A moment bootstrap for the attractive Hubbard model on the sawtooth chain at n = 2/3

Spin-½ electrons move on an infinite one-dimensional lattice with sites A and B in each cell. Each cell's bonds, with the far end's cell offset in brackets, are of two types:
  α (base): A–A(1), with t = 1
  β (teeth): A–B, B–A(1), with t = 0.7
Coordination numbers are 4 for A, and 2 for B.

  H = −Σ_bonds t T_ij + Σ_sites U d_i,

with T_ij = Σ_σ (c†_iσ c_jσ + h.c.), n_i = n_i↑ + n_i↓ and d_i = n_i↑ n_i↓. Here U = −4. There are n = 2/3 electrons per site, or 4/3 per cell, and e is the ground-state energy per site. Which families of operators raise the lower bound on e most?

Bounds on e are rounded outwards (lower ones down, upper ones up). Gaps and percentages come from the rounded bounds.

For any operators O_a, the matrix ⟨O_a† O_b⟩ is positive semidefinite. The expectation values (moments) of a ground state averaged over the symmetries of H obey this. So the least energy of all symmetric moments that do, and that have the given density, is a lower bound, which a sum of squares certifies. Sites are named by position, so B1 is site B of cell 1. The equations of motion
  [c↑(A1), H] = −[c↑(A0) + c↑(A2)] − 0.7 [c↑(B0) + c↑(B1)] − 4 n↓(A1) c↑(A1),
  [c↑(B0), H] = −0.7 [c↑(A0) + c↑(A1)] − 4 n↓(B0) c↑(B0)
suggest which O to try.

Positive density matrices on single bonds, kept throughout, give e ≥ −2.53632. At that optimum the amplitudes g = ⟨c†_i↑ c_j↑⟩ around site A have Σg² = 2 × 0.4410² + 2 × 0.2771² ≈ 0.543, above Pauli's limit ⟨n↑⟩(1 − ⟨n↑⟩) = 0.500 × 0.500 ≈ 0.250. Operators are taken from windows: those of radius 0 to 5, counted in bonds, around the site B0 hold 1, 3, 7, 11, 15 and 19 sites. Taking as O every c_i and c†_i in the largest window gives −2.29058. That optimum has Σg² = 2 × 0.2593² + 2 × 0.2161² ≈ 0.228. The site is empty, spin up, spin down or doubly occupied with probabilities 0.513, 0.0415, 0.0415 and 0.404, for which Cauchy–Schwarz allows 0.0415(√0.513 + √0.404)² ≈ 0.076, so no state has these moments. Adding b_iσ = (2n_i,−σ − 1)c_iσ gives −1.93770. With windows of radius 0, 1, 2, 3 and 5 this bound is −2.53632, −2.27008, −1.96043, −1.94036 and −1.93770.

Upper bounds come from trial states. Uncorrelated sites, filled at random so as to minimize just the on-site terms, have energy −4/3. A BCS state (on-site pair amplitudes up to 0.34) gives e ≤ −1.78799. Matrix-product states of bond dimension 16, 40 and 100 give e ≤ −1.85512, −1.85835 and −1.85865. A gap is the distance from a lower bound to −1.85865, relative to the energy −4/3 + 1.85865 ≈ 0.52532 gained over the uncorrelated sites.

Each round now tries every remaining family and keeps the best. One-site operators fill the window of radius 2, and the others that of radius 1, which has 3 bonds. Here a pair i, j is a bond; a triple i, j, k is any three connected sites; ñ_i = n_i − 1; S is the spin. Adjoints and all spin components are included. The 3-site ρ is the density matrix of the sites A0 B0 A1, A0 A1 A2, A0 A1 B1 and B0 A1 B1. A ground state also has ⟨[H, O]⟩ = 0, which is tried for number-conserving O of low degree whose equation needs no new moments. Each entry is the rise of the rounded lower bound, in percent of the distance 0.07905 from −1.93770 to the upper bound, and 0 stands for anything under 0.05.
family | new moments at first | round 1 | round 2 | round 3 | round 4 | round 5 | round 6
{n_i, n_i², S_i, c†_i c_j} | 52 | 0 | 0 | 0.1 | 0.2 | 0 | 0
{c_i c_i, c_i c_j} | 18 | 0 | 0 | 0 | 0 | 0 | 0
ñ_i c_j | 103 | 3.9 | 3.7 | 4.7 | 4.5 | 7.2 | kept
S_i c_j | 104 | 1.3 | 6.1 | 7.9 | kept | kept | kept
c†_i c_j c_j | 106 | 6.4 | 5.4 | 6.9 | 7.9 | kept | kept
ñ_i ñ_j | 2 | 0 | 0 | 0 | 0 | 0 | 0
{c†_i b_j, b†_i b_j} | 26 | 0 | 0 | 0 | 0 | 0 | 0
S_i b_j | 104 | 7.4 | kept | kept | kept | kept | kept
ñ_i b_j | 103 | 6.2 | 4.7 | 4.3 | 2.7 | 1.8 | 3.1
c†_i c_j c_k | 109 | 0.5 | 0.6 | 0.8 | 1.3 | 1.4 | 1.3
ñ_i ñ_j c_k | 65 | 0 | 0 | 0.6 | 0.6 | 2.2 | 0.3
c_i c_j c_k | 3 | 0 | 0 | 0 | 0 | 0 | 0
3-site ρ | 210 | 0.2 | 7.2 | kept | kept | kept | kept
⟨[H, O]⟩ = 0 | 0 | 0 | 0.3 | 3.5 | 2.5 | 1.5 | 4.6
Once S_i b_j is in, the gain from 3-site ρ grows from 0.2% to 7.2%. Once S_i b_j is in, the gain from S_i c_j grows from 1.3% to 6.1%. Most of what ñ_i ñ_j c_k offered in round 5 is also supplied by ñ_i c_j.

In the ladder each row adds to those above it. The last columns are some uncertified means at one optimum. Sums and limits use their unrounded values.
added | moments | largest matrix | seconds for this solve alone | lower bound | gap | d_i on A | d_i on B | T_ij on α | T_ij on β | S_i·S_j on α | Σg² | its Cauchy–Schwarz limit
bonds only | 22 | 4 | <0.1 | −2.53632 | 129% | 0.368 | 0.071 | 1.764 | 1.109 | −0.198 | 0.543 | 0.195
c_i | 46 | 19 | <0.1 | −2.29058 | 82% | 0.404 | 0.180 | 1.037 | 0.865 | −0.062 | 0.228 | 0.076
b_i | 102 | 38 | <0.1 | −1.93770 | 15% | 0.322 | 0.177 | 0.877 | 0.717 | −0.081 | 0.160 | 0.178
S_i b_j | 206 | 44 | 0.1 | −1.93187 | 14% | 0.319 | 0.178 | 0.870 | 0.718 | −0.062 | 0.159 | 0.180
3-site ρ | 392 | 44 | 0.2 | −1.92620 | 13% | 0.326 | 0.170 | 0.872 | 0.712 | −0.065 | 0.158 | 0.179
S_i c_j | 472 | 50 | 0.2 | −1.91999 | 12% | 0.311 | 0.182 | 0.874 | 0.711 | −0.051 | 0.159 | 0.182
c†_i c_j c_j | 552 | 56 | 0.4 | −1.91373 | 10% | 0.316 | 0.174 | 0.879 | 0.705 | −0.053 | 0.159 | 0.183
ñ_i c_j | 632 | 62 | 0.5 | −1.90807 | 9.4% | 0.322 | 0.168 | 0.868 | 0.707 | −0.053 | 0.157 | 0.183
⟨[H, O]⟩ = 0 | 632 | 62 | 0.5 | −1.90443 | 8.7% | 0.338 | 0.153 | 0.865 | 0.700 | −0.054 | 0.155 | 0.183
all the others at once | 902 | 77 | 1 | −1.90111 | 8.1% | 0.333 | 0.155 | 0.868 | 0.701 | −0.054 | 0.156 | 0.185
A spin with four neighbours has Σ_j S_i·S_j ≥ −1.5. In the row 'c_i', site A holds a spin with probability 0.083, which allows −0.125, yet the sum is −0.250. The later rows respect this to 0.01 at that site.

From the bound −1.90443 after round 6, leaving out c_i costs 0.13655; b_i costs 0.06835; c†_i c_j c_j costs 0.00940; ñ_i c_j costs 0.00809; S_i c_j costs 0.00697; ⟨[H, O]⟩ = 0 costs 0.00364; 3-site ρ costs 0.00254; S_i b_j costs 0.00077.

The gap 0.04246 of the best bound splits among the terms of H by the difference of their uncertified means:
term | coefficient per site | mean in the bound | in the best trial state | part of the gap
d_i on A | −2 | 0.3332 | 0.3140 | 0.038
d_i on B | −2 | 0.1551 | 0.1629 | −0.016
T_ij on α bonds | −0.5 | 0.8677 | 0.8379 | 0.015
T_ij on β bonds | −0.7 | 0.7010 | 0.6943 | 0.005

Result: −1.90111 ≤ e ≤ −1.85865, a gap of 8.1%. The best mean-field energy found, −1.78799, is too high by 0.07066 to 0.11312.